Interstitial ordering on the pyrochlore lattice, with V₁, V₂, V₃′ and V₄

The infinite pyrochlore lattice has sites (0,0,0), (1,1,0), (1,0,1), (0,1,1), repeated with periods (2,2,0), (2,0,2) and (0,2,2), with metric R² = x² + y² + z². Each site has an occupation n = 0 or 1, and H = Σ V nᵢnⱼ, counting each pair once, with couplings labelled by symmetry class. The particles model guest atoms in the octahedral sites of a spinel framework, ignoring any lower symmetry of the host.

class | R² | example | pairs per site
1 | 2 | (0,0,0) to (1,1,0) | 3
2 | 6 | (0,0,0) to (2,−1,1) | 6
3′ | 8 | (0,0,0) to (2,2,0), a site at its midpoint | 3
4 | 10 | (0,0,0) to (−3,1,0) | 6

Bound the least energy per site E₀ at each filling θ from 0 to 1/2, for (V₁, V₂, V₃′, V₄) = (8, 2, 1, 2), (−5, 2, 2, −1) and (4, 1, 1, −3).

With spatial averages θ = ⟨n⟩ and P = ⟨nᵢnⱼ⟩, the energy per site is E = 3V₁P₁ + 6V₂P₂ + 3V₃′P₃′ + 6V₄P₄. An inequality that holds in every state of a small cluster can be averaged over all the cluster's symmetry images. That makes it a linear constraint on these moments in any configuration, periodic or not. Below, a, b, c, … are the values on a cluster's sites, in order, and brackets give the classes of their pairs. Coexisting domains of two structures attain the chord between their points (θ, E). Kanamori's method proves a chord to be E₀ by writing E minus the chord as a sum of nonnegative terms.

For (8, 2, 1, 2), E = 24P₁ + 12P₂ + 3P₃′ + 12P₄. A search of periodic cells suggests these structures, with moments (θ, P₁, P₂, P₃′, P₄):
I: the empty lattice; (0, 0, 0, 0, 0); E = 0
II: particles only where x + y − z ≡ 2 mod 8 (8-site cell); (1/8, 0, 0, 0, 0); E = 0
III: particles only at (5,1,0), (3,−2,1), (0,1,1), (2,3,1), (0,−1,3), with periods (2,0,2), (2,6,−4), (−2,6,4) (36-site cell); (5/36, 0, 0, 1/108, 0); E = 1/36
IV: particles only where 2x − y + z ≡ 1 mod 6 (12-site cell); (1/6, 0, 0, 1/18, 0); E = 1/6
V: particles only where x + y − z ≡ 2 mod 4 (4-site cell); (1/4, 0, 0, 1/4, 0); E = 3/4
VI: particles only where x − 2y − z ≡ 1, 3 mod 6 (12-site cell); (1/3, 1/18, 1/18, 2/9, 1/18); E = 10/3
VII: particles only at (0,−4,0), (2,−2,0), (0,0,0), (4,0,0), (5,1,0), (2,2,0), (3,3,0), (0,4,0), (1,5,0), (3,−2,1), (0,1,1), (0,−2,2), (0,2,2), (0,0,4), with periods (2,0,2), (2,6,−4), (−2,6,4) (36-site cell); (7/18, 5/54, 5/54, 7/27, 5/54); E = 47/9
VIII: particles only at (0,0,0), (0,4,0), (1,5,0), (1,0,1), (0,0,4), with periods (2,0,2), (0,2,2), (4,4,−4) (12-site cell); (5/12, 1/9, 1/9, 11/36, 1/9); E = 25/4
IX: particles only where z ≡ 0 mod 2 (4-site cell); (1/2, 1/6, 1/6, 1/2, 1/6); E = 19/2

Chord I–II is exact, as E = 24P₁ + 12P₂ + 3P₃′ + 12P₄ ≥ 0.
On the 7-site cluster a (2,1,−1), b (1,2,−1), c (0,0,0), d (1,1,0), e (2,2,0), f (1,0,1), g (0,1,1) [ab, ad, ae, bd, be, cd, cf, cg, de, df, dg, fg in class 1; ac, af, bc, bg, ef, eg in 2; ag, bf, ce in 3′], the integer N = a+b+c+d+e+f+g has ⟨N⟩ = 7θ and ⟨N²⟩ = 7θ + 24P₁ + 12P₂ + 6P₃′, so (N−1)(N−2) ≥ 0 gives L₁ = 1 − 7θ + 12P₁ + 6P₂ + 3P₃′ ≥ 0.
Chord II–III is not proved: E − (2θ − 2/7) = (2/7)L₁ + (144/7)P₁ + (72/7)P₂ + (15/7)P₃′ + 12P₄ ≥ 0 falls 1/28 short.
Chord III–IV is not proved: E − (5θ − 5/7) = (5/7)L₁ + (108/7)P₁ + (54/7)P₂ + (6/7)P₃′ + 12P₄ ≥ 0 falls 1/21 short, at moments (1/7, 0, 0, 0, 0) for which no structure was found.
Chord IV–V is exact, as E − (7θ − 1) = L₁ + 12P₁ + 6P₂ + 12P₄ ≥ 0.
On the tetrahedron a (3,−1,0), b (2,2,0), c (1,0,1), d (4,1,1) [ac, ad, bc, bd in 2; ab, cd in 4], N = a+b+c+d has ⟨N⟩ = 4θ and ⟨N²⟩ = 4θ + 8P₂ + 4P₄, so (N−1)(N−2) ≥ 0 gives L₂ = 1 − 4θ + 4P₂ + 2P₄ ≥ 0.
On the tetrahedron a (0,0,0), b (−3,1,0), c (−3,0,1), d (0,1,1) [ad, bc in 1; ab, ac, bd, cd in 4], N = a+b+c+d has ⟨N⟩ = 4θ and ⟨N²⟩ = 4θ + 4P₁ + 8P₄, so (N−1)(N−2) ≥ 0 gives L₃ = 1 − 4θ + 2P₁ + 4P₄ ≥ 0.
On the tetrahedron a (−1,−1,0), b (0,0,0), c (1,0,1), d (0,1,1) [ab, bc, bd, cd in 1; ac, ad in 2], N = a+b+c+d has ⟨N⟩ = 4θ and ⟨N²⟩ = 4θ + 8P₁ + 4P₂, so (N−1)(N−2) ≥ 0 gives L₄ = 1 − 4θ + 4P₁ + 2P₂ ≥ 0.
On the sites of L₁, N = a+b+c+2d+e+f+g has ⟨N⟩ = 8θ and ⟨N²⟩ = 10θ + 36P₁ + 12P₂ + 6P₃′, so (N−2)(N−3) ≥ 0 gives L₅ = 1 − 5θ + 6P₁ + 2P₂ + P₃′ ≥ 0.
Chord V–VI is exact, as E − (31θ − 7) = (4/3)L₂ + (7/3)L₃ + (1/3)L₄ + 3L₅ ≥ 0.
On the sites of L₁, N = a+b+c+d+e+f+g has ⟨N⟩ = 7θ and ⟨N²⟩ = 7θ + 24P₁ + 12P₂ + 6P₃′, so (N−2)(N−3) ≥ 0 gives L₆ = 3 − 14θ + 12P₁ + 6P₂ + 3P₃′ ≥ 0.
Chord VI–VII is exact, as E − (34θ − 8) = (2/3)L₂ + (8/3)L₃ + (5/3)L₄ + L₆ ≥ 0.
On the sites of L₁, N = a+b+c+2d+e+f+g has ⟨N⟩ = 8θ and ⟨N²⟩ = 10θ + 36P₁ + 12P₂ + 6P₃′, so (N−3)(N−4) ≥ 0 gives L₇ = 6 − 23θ + 18P₁ + 6P₂ + 3P₃′ ≥ 0.
Chord VII–VIII is not proved: E − (37θ − 46/5) = (16/15)L₂ + (37/15)L₃ + (13/15)L₄ + (2/5)L₆ + (3/5)L₇ ≥ 0 falls 1/30 short, at moments (2/5, 1/10, 1/10, 4/15, 1/10) for which no structure was found.
Chord VIII–IX is exact, as E − (39θ − 10) = (4/3)L₂ + (7/3)L₃ + (1/3)L₄ + L₇ ≥ 0.

So at chemical potential μ the ground state has θ = 1/4 for 7 < μ < 31 and θ = 1/3 for 31 < μ < 34. This leaves out the structures next to an unproved chord. A linear program at fixed θ also bounds E₀, starting from the range that the one-site moment leaves each term alone (Fréchet's inequalities). The table gives its bound at the θ of II, III, IV, V, VI, VII, VIII and IX as larger clusters are admitted, and the worst gap there, relative to the 13/4 by which IX beats a random arrangement with the same θ, which has E = 51/4.

θ | 1/8 | 5/36 | 1/6 | 1/4 | 1/3 | 7/18 | 5/12 | 1/2 | gap
each term alone (Fréchet) | 0 | 0 | 0 | 0 | 0 | 0 | 0 | 0 | 292%
plus L on ≤ 4 sites | 0 | 0 | 0 | 0 | 8/3 | 40/9 | 16/3 | 8 | 46%
plus L on ≤ 7 sites | 0 | 0 | 1/6 | 3/4 | 10/3 | 47/9 | 25/4 | 19/2 | 0.85%

For (−5, 2, 2, −1), E = −15P₁ + 12P₂ + 6P₃′ − 6P₄. The candidates are:
I: θ = 0, E = 0
X: particles only at (0,0,0), (1,1,0), (1,0,1), (0,1,1), with periods (4,0,0), (0,4,0), (0,0,4) (16-site cell); (1/4, 1/8, 0, 0, 1/8); E = −21/8
XI: particles only where y ≡ 0, 1 mod 4 (8-site cell); (1/2, 1/3, 1/6, 1/6, 1/3); E = −4

On (0,0,0), (1,1,0), (2,2,0) [ab, bc in 1; ac in 3′], (a−b+c)(a−b+c−1) ≥ 0 gives L₈ = θ − 2P₁ + P₃′ ≥ 0.
On (3,−1,0), (0,0,0), (1,0,1) [bc in 1; ac in 2; ab in 4], (a−b+c)(a−b+c−1) ≥ 0 gives L₉ = θ − P₁ + P₂ − P₄ ≥ 0.
Chord I–X is exact, as E + (21/2)θ = (9/2)L₈ + 6L₉ + 6P₂ + (3/2)P₃′ ≥ 0.
On (3,−1,0), (0,0,0), (2,2,0) [bc in 3′; ab, ac in 4], (b+c−a)(b+c−a−1) ≥ 0 gives L₁₀ = θ + P₃′ − 2P₄ ≥ 0.
On the sites of L₁, N = a+b+c−2d+e+f+g has ⟨N⟩ = 4θ and ⟨N²⟩ = 10θ − 12P₁ + 12P₂ + 6P₃′, so (N−1)(N−2) ≥ 0 gives L₁₁ = 1 − θ − 6P₁ + 6P₂ + 3P₃′ ≥ 0.
Chord X–XI is exact, as E − (−(11/2)θ − 5/4) = (3/2)L₈ + (9/2)L₉ + (3/4)L₁₀ + (5/4)L₁₁ ≥ 0.
So θ = 1/4 for −21/2 < μ < −11/2. At θ = 1/2 the linear program's bound, with Fréchet's inequalities always kept, drops from −4 to −9/2 without L₈, −11/2 without L₉, −17/4 without L₁₀ and −9/2 without L₁₁. No other single L matters there.

For (4, 1, 1, −3), E = 12P₁ + 6P₂ + 3P₃′ − 18P₄. The candidates are:
I: θ = 0, E = 0
XII: particles only at (0,0,0), (2,2,0), (−1,3,0), (1,5,0), (1,−2,3), (−1,0,3), (2,1,3), (0,3,3), with periods (4,4,0), (4,−4,0), (2,0,6) (48-site cell); (1/6, 0, 0, 1/18, 1/12); E = −4/3
XIII: particles only where z ≡ 0 mod 3 (12-site cell); (1/3, 1/9, 0, 1/9, 2/9); E = −7/3
XIV: particles only at (0,−2,−2), (1,−1,−2), (2,0,−2), (3,1,−2), (0,2,−2), (1,3,−2), (0,0,0), (2,2,0), (−1,3,0), (1,5,0), (2,−1,1), (1,0,1), (0,1,1), (−1,2,1), (3,2,1), (2,3,1), (1,4,1), (0,5,1), (0,−1,3), (3,0,3), (−2,1,3), (1,2,3), (0,0,4), (1,1,4), with periods (4,4,0), (4,−4,0), (2,0,6) (48-site cell); (1/2, 2/9, 1/6, 5/18, 13/36); E = −2

On (0,0,0), (−3,1,0), (0,1,1) [ac in 1; ab, bc in 4], (a−b+c)(a−b+c−1) ≥ 0 gives L₁₂ = θ + P₁ − 2P₄ ≥ 0.
On a (2,1,−1), b (1,2,−1), c (0,0,0), d (1,0,1), e (0,1,1), f (3,2,1), g (2,3,1), k (2,0,2), l (3,1,2), m (0,2,2), o (1,3,2), add these lines, whose means follow the arrows:
  d + e + f + g + k + l + m + o → 8θ
  2(dk + em + fl + go) + cd + ce → 10P₁
  ac + bc − (ad + af + be + bg) → −2P₂
  ae + ag + bd + bf + ck + cm → 6P₃′
  −(ak + al + bm + bo) − 2(dg + do + ef + el + fm + gk + ko + lm) → −20P₄
  am + ao + bk + bl − (cf + cg + cl + co) → 0, in a further class 5, with R² = 14
Over 2¹¹ states the least sum is 0, so L₁₃ = 4θ + 5P₁ − P₂ + 3P₃′ − 10P₄ ≥ 0.
Chord I–XII is exact, as E + 8θ = 4L₁₂ + L₁₃ + 3P₁ + 7P₂ ≥ 0.
On a (1,1,0), b (2,2,0), c (1,0,1), d (0,1,1), e (3,2,1), f (2,3,1), g (2,0,2), k (3,1,2), add:
  3(d + f) − 2(a + b + c + e + g + k) → −6θ
  5(cg + ek) + 3(cd + ef) + 2(ab + ac + be + gk) → 24P₁
  3(dg + fk) + 2(ae + ag + bc + bk + ck + eg) → 18P₂
  −3(cf + de + dk + fg) → −12P₄
  2(ak + bg + ce) − 6df → 0, in a further class 3, with R² = 8
Over 2⁸ states the least sum is −2, so L₁₄ = 1 − 3θ + 12P₁ + 9P₂ − 6P₄ ≥ 0.
Chord XII–XIII is exact, as E − (−6θ − 1/3) = 3L₁₂ + L₁₃ + (1/3)L₁₄ + 4P₂ ≥ 0.
On (2,2,0), (1,0,1), (3,1,2) [all pairs in class 2], (a+b+c−1)(a+b+c−2) ≥ 0 gives L₁₅ = 1 − 3θ + 3P₂ ≥ 0.
On a (1,1,0), b (2,2,0), c (1,0,1), d (0,1,1), e (3,2,1), f (2,3,1), g (2,0,2), k (3,1,2), l (0,2,2), m (1,3,2), add:
  −(c + d + e + f + g + k + l + m) − 8(a + b) → −24θ
  8(cg + dl + ek + fm) + 4(ab + ac + ad + be + bf) + 2(cd + ef + gk + lm) → 60P₁
  4(ag + al + bk + bm) + ck + cl + dg + dm + eg + em + fk + fl → 24P₂
  −6(cf + cm + de + dk + el + fg + gm + kl) → −48P₄
Over 2¹⁰ states the least sum is −12, so L₁₆ = 1 − 2θ + 5P₁ + 2P₂ − 4P₄ ≥ 0.
On the sites of L₁₃, add:
  2(k + l + m + o) + d + e − 2(a + b + c) → 4θ
  2(ab + dk + em + fl + go) + cd + ce → 12P₁
  2(ac + bc) − (ad + be) → 2P₂
  2(ag + bf) + ae + bd → 6P₃′
  −(al + bo) − 2(ak + bm + dg + ef + fm + gk + ko + lm) − 3(do + el) → −24P₄
  ao + bl − (cl + co) → 0, in class 5
Over 2¹¹ states the least sum is −2, so L₁₇ = 1 + 2θ + 6P₁ + P₂ + 3P₃′ − 12P₄ ≥ 0.
Chord XIII–XIV is exact, as E − (2θ − 3) = L₁₂ + L₁₅ + L₁₆ + L₁₇ ≥ 0.
So θ = 1/6 for −8 < μ < −6 and θ = 1/3 for −6 < μ < 2. At θ = 1/2 the linear program's bound drops from −2 to −37/18 without L₁₂, −223/102 without L₁₅, −37/18 without L₁₆ and −13/6 without L₁₇. No other single L matters there.

The searches whose results were kept took 2 s.